Effective mass along ∇x from the ground state's density, in a rectangular lattice with plane group pg

In the infinite continuum, H = −∇² + (∇²√ρ)/√ρ has ground state √ρ, where

ρ = 1 + 0.35 C₁ + 0.35 C₂ + 0.5 C₃
C₁ = cos x
C₂ = sin x cos y
C₃ = cos x sin 2y

The coordinates are the phases of the reciprocal basis vectors, in which ∇² = ∂x² + 0.5∂y². For small k along ∇x the lowest band is φ|k|². Bound φ = m/m*, which is also a mean-field condensate's superfluid fraction at this density.

Bounds are rounded outwards (lower ones down, upper ones up). Percentages come from the printed numbers.

For periodic u, the state √ρ exp(iκ(x + u)) has energy κ²J, where J = ⟨ρ|∇(x + u)|²⟩ is a mean over the cell. The best u is exact to order κ², so φ = min J. Subdividing the cell proves 0.11 ≤ ρ ≤ 1.89, so φ ≥ 0.11. By Cauchy–Schwarz, any conserved current also gives a lower bound. A uniform one gives φ ≥ 1/⟨1/ρ⟩ ≥ 0.76, and straight streamlines (Leggett) the mean of each line's harmonic mean, φ ≥ 0.81. At fixed x, ρ averages to 1 + 0.35 cos x, so the best u(x) gives the harmonic mean of that, φ ≤ 0.94.

Any u has a residual r = ∇·ρ∇(x + u), and correcting it would lower J by exactly ⟨r (−∇·ρ∇)⁻¹ r⟩. Replacing ρ there by its extremes puts the minimum between J − R/0.11 and J − R/1.89, where R = ⟨r (−∇²)⁻¹ r⟩. These 13 waves are needed, with −∇²f = tf:

wave | t | mean square
f₁ = sin x | 1 | 1/2
f₂ = cos x cos y | 1.5 | 1/4
f₃ = sin x sin 2y | 3 | 1/4
f₄ = cos y | 0.5 | 1/2
f₅ = sin y | 0.5 | 1/2
f₆ = sin 2x | 4 | 1/2
f₇ = cos 2x cos y | 4.5 | 1/4
f₈ = cos 2x sin y | 4.5 | 1/4
f₉ = sin 3y | 4.5 | 1/2
f₁₀ = sin 2x sin 2y | 6 | 1/4
f₁₁ = sin 2x cos 2y | 6 | 1/4
f₁₂ = cos 2x sin 3y | 8.5 | 1/4
f₁₃ = sin 2x cos 4y | 12 | 1/4

∇x·∇C₁ = −f₁, ∇x·∇C₂ = f₂ and ∇x·∇C₃ = −f₃. So u = 0 has r = −0.35 f₁ + 0.35 f₂ − 0.5 f₃ and R = 0.35²×(1/2)/1 + 0.35²×(1/4)/1.5 + 0.5²×(1/4)/3 ≈ 0.1025, giving 0.06 ≤ φ ≤ 0.95, which gains nothing from below. Next vary u in f₁, f₂ and f₃.

−∇·(C₁∇f₁) = f₆
−∇·(C₂∇f₁) = −f₇
−∇·(C₃∇f₁) = f₁₀
−∇·(C₁∇f₂) = (1/4) f₄ + (5/4) f₇
−∇·(C₂∇f₂) = (1/2) f₆ + (3/4) f₁₁
−∇·(C₃∇f₂) = −(1/8) f₅ + (3/8) f₈ + (3/8) f₉ + (7/8) f₁₂
−∇·(C₁∇f₃) = 2 f₁₀
−∇·(C₂∇f₃) = (1/4) f₅ − (3/4) f₈ + (3/4) f₉ − (5/4) f₁₂
−∇·(C₃∇f₃) = (1/2) f₆ − (3/2) f₁₃

With coefficients c₁, c₂ and c₃, J = 1 + 0.35 c₁ − 0.175 c₂ + 0.25 c₃ + 0.5 c₁² + 0.375 c₂² + 0.75 c₃². Near its minimum, u = −0.35 f₁ + 0.23 f₂ − 0.17 f₃ has J ≈ 0.8975 and
r = 0.005 f₂ + 0.01 f₃ − 0.020125 f₄ + 0.02925 f₅ + 0.12475 f₆ − 0.223125 f₇ − 0.08775 f₈ + 0.0015 f₉ + 0.294 f₁₀ − 0.060375 f₁₁ − 0.175 f₁₂ − 0.1275 f₁₃.
Then R ≈ 0.0114 (its largest parts being 32% from f₁₀, 24% from f₇ and 17% from f₆), so 0.793 ≤ φ ≤ 0.892. The best u has the symmetry of ∇x·∇ρ, and all such waves up to a cutoff give:

symmetrized waves in u | J ≤ | φ ≥ | φ ≤ | width/(1 − φ) | time
7 with t ≤ 3 | 0.897 | 0.802 | 0.891 | 75% | 1 ms
16 with t ≤ 6 | 0.887 | 0.859 | 0.885 | 22% | 5 ms
38 with t ≤ 16.5 | 0.8823 | 0.8775 | 0.8820 | 3.8% | 1 ms
84 with t ≤ 37.5 | 0.88134 | 0.88090 | 0.88132 | 0.35% | 1 ms
185 with t ≤ 83 | 0.881247 | 0.881224 | 0.881245 | 0.018% | 11 ms
409 with t ≤ 181.5 | 0.88124102 | 0.88124069 | 0.88124100 | 0.00026% | 39 ms

So 1.13476336 ≤ m*/m ≤ 1.13476377. Second order in ρ − 1 gives 1 − 0.1025, which is provably too high, by about 14% of 1 − φ. Along ∇y, φ lies in [0.939, 0.940], so that direction is lighter.

Changing the modulation gives:

ρ | second order | certified φ
1 + 0.175 C₁ + 0.175 C₂ + 0.25 C₃ | 0.974 | [0.973, 0.974]
1 + 0.35 C₂ + 0.5 C₃ | 0.959 | [0.955, 0.956]
1 + 0.35 C₁ + 0.5 C₃ | 0.918 | [0.907, 0.908]
1 + 0.35 C₁ + 0.35 C₂ | 0.918 | [0.913, 0.914]